Using the spin of an open shell in a 2-RDM bound: 7 electrons in 6 orbitals of CH₃S···CH₃···H with C1 2.04 Å from S and 1.76 Å from H10

The reacting complex CH₃S···CH₃···H, with C1 2.04 Å from S and 1.76 Å from H10, in a straight line. Bond lengths in Å: C1–H3 1.08. We keep 7 electrons in 6 localized ROHF/cc-pVDZ orbitals of the doublet, and freeze the other 28. Filled in the mean field: 1 = σ(C1–H3), 2 = σ(C1–S), 3 = p(S). Half filled: 4 = s(H10). Empty: 5 = σ*(C1–S), 6 = σ*(C1–H3).

H = Σ h_pq E_pq + ½ Σ (pq|rs)(E_pq E_rs − δ_qr E_ps), where E_pq = a_p†a_q + b_p†b_q, and a and b annihilate up and down electrons. Our bounds are for this finite model, defined by these rounded integrals, with h_pq = h_qp, (pq|rs) = (qp|rs) = (rs|pq) and all others zero. Repulsion integrals under 8 were replaced by their mean field. All energies are in millihartree.
h11 = −2854, h22 = −2697, h33 = −2113, h44 = −1741, h55 = −2187, h66 = −1930, h12 = −131, h13 = −29, h14 = 65, h15 = −50, h16 = −159, h23 = −24, h24 = −67, h25 = −155, h26 = −43, h45 = 154, h46 = −3, h56 = −28
(11|11) = 701, (11|22) = 368, (11|33) = 220, (11|44) = 284, (11|55) = 405, (11|66) = 636, (22|22) = 510, (22|33) = 360, (22|44) = 230, (22|55) = 463, (22|66) = 361, (33|33) = 467, (33|44) = 156, (33|55) = 330, (33|66) = 217, (44|44) = 565, (44|55) = 257, (44|66) = 268, (55|55) = 481, (55|66) = 402, (66|66) = 633
(12|12) = 18, (14|14) = 10, (15|15) = 23, (16|16) = 151, (23|23) = 21, (24|24) = 29, (25|25) = 122, (26|26) = 11, (35|35) = 14, (45|45) = 31, (56|56) = 21
(11|12) = 15, (11|14) = −45, (11|23) = 12, (11|24) = −8, (11|25) = 118, (11|26) = 16, (22|12) = 27, (22|14) = −13, (22|15) = 21, (22|16) = 62, (22|24) = 49, (22|25) = 27, (22|26) = 11, (22|45) = −39, (22|56) = 13, (33|12) = 12, (33|14) = −8, (33|15) = 13, (33|16) = 14, (33|24) = 54, (33|25) = −75, (33|45) = −50, (33|56) = 9, (44|12) = −18, (44|14) = 31, (44|15) = −12, (44|16) = 17, (44|24) = −73, (44|25) = 32, (44|45) = 84, (44|56) = −14, (55|12) = 17, (55|14) = −14, (55|15) = 10, (55|16) = 89, (55|24) = 28, (55|25) = 69, (55|45) = −26, (66|12) = 11, (66|14) = −40, (66|16) = −11, (66|23) = 8, (66|25) = 118, (66|26) = 13, (66|36) = 8, (66|46) = 10
(12|15) = 18, (12|24) = 8, (12|26) = 11, (12|56) = 15, (14|24) = −8, (14|45) = 8, (15|26) = 13, (15|56) = 20, (16|25) = 46, (16|46) = −17, (23|35) = −16, (24|25) = −24, (24|45) = −27, (25|45) = 18, (26|56) = 14

How cheaply can we narrow the window on the energy E of the lowest doublet, and how much comes from its spin alone? The variational 2-RDM (two-electron reduced density matrix) lower bound, or bootstrap, is a semidefinite program. Its unknowns are the one- and two-body moments (expectation values), and it minimizes ⟨H⟩ under conditions that the true state meets. The moments that it finds, the minimizer, need not be those of any state. They can be taken real, and averaged over spin rotations. For an open shell, averaging over rotations makes the program smaller but the bound weaker. We start with the sum rules ⟨N⟩ = 7, ⟨E_pq N⟩ = 7⟨E_pq⟩ and ⟨S²⟩ = ¾, and with ⟨O†O⟩ ≥ 0 for every O that removes two electrons (the P condition), adds two (Q) or moves one (G). Our plan from the start is to take the state with Sz = S in place of the average over rotations. In the first step we compare that with some cheap conditions, and then we set a target for the gap. At each later step we try further conditions, going on to larger ones, up to a limit, if none gains much. We shortlist them by their results, and from that list keep the cheapest that meets the target, or else the cheapest that gains at least nine tenths as much as the best.

For orbital 1, say, α1 = a1†a1, β1 = b1†b1, α1′ = 1 − α1, n1 = E11, m1 = 2 − n1, S1 is its spin, and s1 and d1 project on single and double occupation. A configuration lists the number of electrons in each orbital. The upper bound comes from a trial state, here the lowest doublet eigenvector, at −10412.264. Its main configurations, with their weights rounded down, are 222100 96.4%, 202120 1.3%, 212110 0.85%, 022102 0.70%, 112111 0.20%, 202210 0.10%. Numbers are computed in floating point unless they are called proved. Proved bounds are rounded outwards. Unproved energies and gains can be off by 1 in their last digit, as we round them so that they add up. Working uses the printed numbers, an expectation value given without working uses the unrounded moments, and a 0 may be a small number rounded.

Step 1. P, Q and G give −10416.580, which leaves a gap of 4.316. We show a few of the moments, rounded, in units of 10⁻⁴. We mostly pick ones that differ a lot from the trial state's, or that a test below depends on.
moment | meaning | trial state | minimizer
d6 | σ*(C1–H3) doubly occupied | 75 | 89
S1·S4 | spin correlation of σ(C1–H3) and s(H10) | −3 | 21
S2·S6 | spin correlation of σ(C1–S) and σ*(C1–H3) | 5 | 18
S4·S5 | spin correlation of s(H10) and σ*(C1–S) | −57 | −102
S4·S6 | spin correlation of s(H10) and σ*(C1–H3) | 0 | 45
E52 | an electron from σ(C1–S) to σ*(C1–S) | 146 | 153
E61E52 | electrons from σ(C1–H3) to σ*(C1–H3) and from σ(C1–S) to σ*(C1–S) | −773 | −1020
Against the trial state, the minimizer changes the terms of H that move no electrons by +6.80. Among the others, it saves most on moving two electrons from σ(C1–H3) and σ(C1–S) to σ*(C1–S) and σ*(C1–H3) (−2.51), then an electron from σ(C1–S) to σ*(C1–S) (−2.16), then a pair from σ(C1–S) to σ*(C1–S) (−1.89).

In this step we search separately for inequalities that involve the total spin, and reserve up to two numbered tests for them, even if other kinds of test promise more. To find the other numbered tests, we scan thousands of simple inequalities and equations at the minimizer, and pick a few that it breaks, favouring short ones with a large estimated gain.

(1) Let T = S1 + S6, the spin of σ(C1–H3) and σ*(C1–H3), and R = S − T. They must couple to spin ½, so T·S = ½(S² + T² − R²) is 0 if T² = 0, and otherwise has these ranges: T² = ¾, −¼ to ¾; T² = 2, −½ to 1. So T² − T·S ≥ 0.
⟨T·R⟩ = ⟨S1·S2 + S1·S3 + S1·S4 + S1·S5 + S2·S6 + S3·S6 + S4·S6 + S5·S6⟩ = −20 + 0 + 21 + 9 + 18 + 2 + 45 + (−8) = 67
With T·S = T² + T·R, ⟨T² − T·S⟩ = ⟨−T·R⟩ = −67, which is impossible. The trial state gives 15.6. Mixing in 67/82.6 ≈ 81% of the trial state would repair it, so alone it can close at most that much of the gap.

(2) While σ*(C1–H3) holds one electron, the other orbitals have spin 0 or 1, to make ½ in all. Then S6·S = ½(S² + S6² − (S − S6)²) is ¾ or −¼. So S6·S ≤ ¾ s6.
⟨S6·S⟩ = ⟨¾ s6 + S1·S6 + S2·S6 + S3·S6 + S4·S6 + S5·S6⟩ = ¾(25) + (−16) + 18 + 2 + 45 + (−8) ≈ 60
⟨¾ s6 − S6·S⟩ = ¾(25) − 60 ≈ −41, which is impossible. The trial state gives 16.1. So alone it can close at most 41/57.1 ≈ 72% of the gap.

(3) The spin of s(H10) can couple to σ*(C1–H3) only while that holds one electron, and S4·S6 is −¾ in a singlet and ¼ in a triplet. So S4·S6 ≤ ¼ s6.
⟨¼ s6 − S4·S6⟩ = ¼(25) − 45 ≈ −39, which is impossible. The trial state gives 5.5.

Erdahl's T1 condition is ⟨O†O + OO†⟩ ≥ 0 for any sum O of products of three annihilators. The three-body terms cancel. T2 is like T1, but for products of a creator followed by two annihilators. Braces limit O to some orbitals. Three sets in braces give the orbitals for each of O's three factors. Doublet or quartet limits O to that spin.
A condition's cost is its number of Lagrange multipliers: one for an equation or inequality, and r(r + 1)/2 for each spin block with r rows, which makes 2034 for P, Q and G. Its least eigenvalue is that of its matrix at the current minimizer, in the moments' units, with a row for each distinct product of operators. Its gain is the rise in the bound when we add it and solve again.
Instead of averaging over rotations, we can take the member |ψ⟩ of the multiplet with Sz = S. Its up and down moments are then separate unknowns, the sum rules say that N↑ − 4, N↓ − 3 and S₊ = Σ a_p†b_p annihilate it, and each block has one change in Sz instead of one spin.
To search for good orbitals for a type of condition, we estimate the gains of many choices, solve with up to three of the most promising, and list the best. Other candidates may just take the orbitals of a numbered test. In all we solve with 15 conditions, and list 10.
condition | cost | least eigenvalue | gain
(1) alone | 1 | – | 0.196
(3) alone | 1 | – | 0.111
(2) alone | 1 | – | 0.106
(1) for every choice of orbitals | 15 | – | 0.241
(3) for every choice of orbitals | 30 | – | 0.255
doublet T1 on {4,6}{2,5,6}{1,2,4,5} | 435 | −65 | 2.033
quartet T2 on {1,2,4,5,6}†{1,4,5}{2,4,5} | 465 | −74 | 1.377
T2 on {1,2,5,6}†{2,4}{4,5} | 484 | −71 | 1.284
quartet T2 on {1,2,4,5,6} | 1275 | −76 | 2.601
P, Q and G for Sz = S | 5772 | – | 2.695
Taking Sz = S gains most in this table, but we put a low cap on the others' cost. Adding all of T1 instead would gain 3.529 at a cost of 2695. As planned, we take Sz = S from now on, and the gap falls to 1.621. We set a target of 0.15.

Step 2. The unit is now 10⁻⁵.
moment | meaning | trial state | minimizer
d6 | σ*(C1–H3) doubly occupied | 749 | 842
m1m2 | holes in σ(C1–H3) times holes in σ(C1–S) | 308 | 802
n5n6 | electrons in σ*(C1–S) times electrons in σ*(C1–H3) | 285 | 907
α3 − β3 | spin density of p(S) | 2 | 94
α4 − β4 | spin density of s(H10) | 98463 | 98224

(4) In a doublet, the spins of σ(C1–S) and σ*(C1–S) are correlated equally along every axis, since 3 S2z S5z − S2·S5 has spin 2, which can't couple ½ to ½.
⟨3 S2z S5z − S2·S5⟩ = ⟨−½ α2′α5 + ½ β2′α5 + ½ α2′β5 + a2†b5†b2a5 − ½ β2′β5⟩ = −½(1708) + ½(2232) + ½(1447) + (−96) − ½(1841) = −31, which is impossible.

(5) W = S1·S6 − 3 S2·S6 vanishes unless σ*(C1–H3) has an unpaired electron. If only orbital 1 has one too, W ≥ −¾, and if only 2 has, W ≥ −¾. If both have, W is −½ in the quartet and ½ ± ½√13 in the doublets. So, rounding down, W ≥ −(11/8) s6.
⟨(11/8) s6 + S1·S6 − 3 S2·S6⟩ = (11/8)(177) + (−95) − 3(97) ≈ −143, which is impossible. The trial state gives 46. So alone it can close at most 143/189 ≈ 76% of the gap.

(6) This tests the amplitude for moving two electrons from σ(C1–H3) and σ*(C1–S) to σ(C1–S) and σ*(C1–H3) with the T2 operators u = a2†a1a6, v = b6†b5a6 and w = b5†a6b6, writing (u,v) for ⟨u†v + vu†⟩.
(u,u) = ⟨α1α2′α6 + α1′α2α6′⟩ = ⟨α1′ − α1′α2′ − α1′α6 + α2′α6⟩ = 930 − 119 − 909 + 129 = 31
(v,v) = ⟨β5α6β6′ + β5′α6′β6⟩ = ⟨β6 + β5α6 − β5β6 − α6β6⟩ = 917 + 253 − 162 − 842 = 166
(w,w) = ⟨β5′α6β6 + β5α6′β6′⟩ = ⟨β5 − β5α6 − β5β6 + α6β6⟩ = 1879 − 253 − 162 + 842 = 2306
(u,v) = ⟨a1†b6†b5a2⟩ = −62
(u,w) = ⟨−a2†b6†b5a1⟩ = 422
(v,w) = 0
For O = 7u + 2v − w, (O,O) = 49(31) + 4(166) + 2306 + 28(−62) − 14(422) − 4(0) = −3155, which is impossible. The trial state gives 1706.

T2′ extends T2 by letting each of its two squares add its own single annihilators, on any of the same orbitals, to O. Spin-resolved P, Q and G count only the part of O|ψ⟩ whose spin equals its Sz = M ≥ 0. With O′ = [S₊, O] and O″ = [S₊, O′], its squared norm is ⟨O†O⟩ − ⟨O′†O′⟩/(2M + 2) + ⟨O″†O″⟩/(2(2M + 2)(2M + 3)). The quadrupole sum rules say that all two-body operators of spin 2 have zero expectation in a doublet.
We solve with 18 conditions, and list 12. From a long list like this one we also drop some at random, but never the best of all.
condition | cost | least eigenvalue | gain
(5) alone | 1 | – | 0.018
(6) with any coefficients | 6 | −60 | 0.071
(5) for every choice of orbitals | 120 | – | 0.030
quadrupole sum rules | 120 | – | 0.098
T2 on {2,5,6}†{6}{1,5,6} | 504 | −133 | 0.351
T1 on {1,2,5,6} | 620 | −165 | 0.779
spin-resolved P | 786 | −19 | 0.014
spin-resolved Q | 786 | −54 | 0.036
T2 on {1,2,4,5}†{6}{1,5,6} | 884 | −134 | 0.437
T1 on {5,6}{1,5,6}{1,2,4,6} | 1048 | −161 | 0.847
T2′ on {1,2,5,6}†{6}{1,5,6} | 1404 | −136 | 0.534
spin-resolved G | 3294 | −136 | 0.229
We keep T1 on {1,2,5,6}, and the gap falls to 0.842.

Step 3.
moment | meaning | trial state | minimizer
m3 | holes in p(S) | 36 | 258
m2n5 | holes in σ(C1–S) times electrons in σ*(C1–S) | 6815 | 6974
α3 − β3 | spin density of p(S) | 2 | 163
α4 − β4 | spin density of s(H10) | 98463 | 98229
E51E62 | electrons from σ(C1–H3) to σ*(C1–S) and from σ(C1–S) to σ*(C1–H3) | −273 | −830

(7) X = β4 + β5 − β2′ takes integer values, so X(X − 1) ≥ 0.
⟨½X(X − 1)⟩ = ⟨β2′ − β2′β4 − β2′β5 + β4β5⟩ = 2530 − 838 − 1789 + 62 = −35, which is impossible. The trial state gives 25.4. So alone it can close at most 35/60.4 ≈ 58% of the gap.

(8) In a doublet, the spins of σ(C1–S) and p(S) are correlated equally along every axis, since S2·S3 − 3 S2z S3z has spin 2, which can't couple ½ to ½.
⟨S2·S3 − 3 S2z S3z⟩ = ⟨−½ α2′α3′ + ½ β2′α3′ + ½ α2′β3′ − a2†b3†b2a3 − ½ β2′β3′⟩ = −½(9) + ½(4) + ½(12) − 2 − ½(82) = −39.5, which is impossible.

We can ask that a few orbitals have a positive reduced density matrix, with only the electron numbers and spins that the other orbitals can complete. Its higher moments are new unknowns, shared with any other condition on those orbitals.
We solve with 24 conditions, and list 12.
condition | cost | least eigenvalue | gain
(7) alone | 1 | – | 0.015
quadrupole sum rules | 120 | – | 0.139
density matrix of {2,4,5} | 218 | – | 0.065
T1 on {4}{1,4,5}{2,5,6} | 410 | −80 | 0.150
spin-resolved P | 786 | −16 | 0.009
spin-resolved Q | 786 | −52 | 0.037
T1 on {5,6}{1,5,6}{1,2,4,6} | 1048 | −79 | 0.130
T2′ on {1,4,5}†{6}{1,4,5} | 1350 | −69 | 0.102
T2 on {1,2,4,5}†{6}{1,4,5} | 1488 | −72 | 0.171
T1 on {1,5,6}{1,2,4,6}{2,4,5,6} | 2462 | −130 | 0.488
T1 on {1,2,4,5,6} | 2660 | −135 | 0.500
spin-resolved G | 3294 | −218 | 0.176
The last addition has raised the gain of the quadrupole sum rules from 0.098 to 0.139. We keep T1 on {1,5,6}{1,2,4,6}{2,4,5,6}, and the gap falls to 0.354.

Step 4. The unit is now 10⁻⁴.
moment | meaning | trial state | minimizer
m3 | holes in p(S) | 4 | 17
m3n6 | holes in p(S) times electrons in σ*(C1–H3) | 0 | 18
α3 − β3 | spin density of p(S) | 0 | 7
α4 − β4 | spin density of s(H10) | 9846 | 9835
E51E62 | electrons from σ(C1–H3) to σ*(C1–S) and from σ(C1–S) to σ*(C1–H3) | −27 | −67
Against the trial state, the minimizer changes the terms of H that move no electrons by +0.97. Among the others, it saves most on moving two electrons from σ(C1–H3) and σ(C1–S) to σ*(C1–S) and σ*(C1–H3) (−0.31), then a pair from p(S) to σ*(C1–S) (−0.21), then a pair from σ(C1–H3) to σ*(C1–H3) (−0.14).

(9) In a doublet, the spins of s(H10) and σ*(C1–S) are correlated equally along every axis, since S4·S5 − 3 S4z S5z has spin 2, which can't couple ½ to ½.
⟨S4·S5 − 3 S4z S5z⟩ = ⟨−½ α4α5 + ½ β4α5 + ½ α4β5 − a4†b5†b4a5 − ½ β4β5⟩ = −½(172) + ½(76) + ½(174) − 39 − ½(4) = −2, which is impossible.

We solve with 15 conditions, and list 11.
condition | cost | least eigenvalue | gain
T2 on {3,4} | 116 | −0.12 | 0.000
quadrupole sum rules | 120 | – | 0.042
density matrix of {1,2,6} | 218 | – | 0.029
spin-resolved P | 786 | −0.56 | 0.001
spin-resolved Q | 786 | −1.8 | 0.012
T1 on {1,2,3,5,6} | 2660 | −4.4 | 0.052
T1 on {1,2,4,5,6} | 2660 | −1.1 | 0.012
T1 on {1,2,3,4,5} | 2660 | −4.7 | 0.086
spin-resolved G | 3294 | −8.4 | 0.042
all of T1 | 8610 | −5.9 | 0.167
T2′ on {1,2,3,5,6}†{1,6}{1,2,3} | 8840 | −6.9 | 0.061
The last addition has cut the gain of T1 on {1,2,4,5,6} from 0.500 to 0.012. We keep all of T1, and the gap falls to 0.187.

Step 5. The unit is now 10⁻⁶.
moment | meaning | trial state | minimizer
m3 | holes in p(S) | 364 | 994
m3n6 | holes in p(S) times electrons in σ*(C1–H3) | 20 | 891
α3 − β3 | spin density of p(S) | 17 | 438
α4 − β4 | spin density of s(H10) | 984627 | 984110
E61E52 | electrons from σ(C1–H3) to σ*(C1–H3) and from σ(C1–S) to σ*(C1–S) | −77269 | −79436

(10) In a doublet, the spins of p(S) and s(H10) are correlated equally along every axis, since S3·S4 − 3 S3z S4z has spin 2, which can't couple ½ to ½.
⟨S3·S4 − 3 S3z S4z⟩ = ⟨½ α3′α4 − ½ β3′α4 − ½ α3′β4 − a3†b4†b3a4 + ½ β3′β4⟩ = ½(217) − ½(524) − ½(5) − 42 + ½(312) = −42, which is impossible.

We solve with 11 conditions, and list 9.
condition | cost | least eigenvalue | gain
quadrupole sum rules | 120 | – | 0.014
density matrix of {1,2,6} | 218 | – | 0.011
density matrices of all pairs | 390 | – | 0.001
spin-resolved Q | 786 | −28 | 0.004
spin-resolved P | 786 | −2.8 | 0.000
T2 on {1,2,6} | 1422 | −46 | 0.002
T2′ on {1,3,6}†{1,6}{1,3,6} | 1650 | −10 | 0.000
spin-resolved G | 3294 | −355 | 0.018
T2′ on {1,2,5,6}†{1,2,5,6}{1,2,4,5,6} | 23102 | −414 | 0.113
We keep T2′ on {1,2,5,6}†{1,2,5,6}{1,2,4,5,6}, and the gap falls to 0.074.

That meets the target. All three spin-resolved conditions and the quadrupole sum rules, in place of our additions, would leave 1.294. Leaving out each addition in turn would lose 0.000, 0.000, 0.039 and 0.113. So all of T1, the costliest that the target can spare, could now be dropped, which would save 8610 and leave a gap of 0.113. For comparison, P, Q and G for Sz = S would leave 0.187 with all of T1 at a cost of 8610, or 0.011 with all of T2′ at a cost of 109632.

For the conditions that we kept, the Lagrange multipliers write H as a constant plus terms with nonnegative expectation values (a sum-of-squares certificate, too long to print). Rounding them and the trial state, checking in exact arithmetic and rounding the result outwards proves −10412.339 ≤ E ≤ −10412.264.
Evaluating the certificate in the trial state shows where the remaining gap is, rounded so as to add up: 0.003 in P, 0.010 in Q, 0.027 in G, 0.014 in all of T1 and 0.020 in T2′ on {1,2,5,6}†{1,2,5,6}{1,2,4,5,6}. The other conditions have under 0.001 each.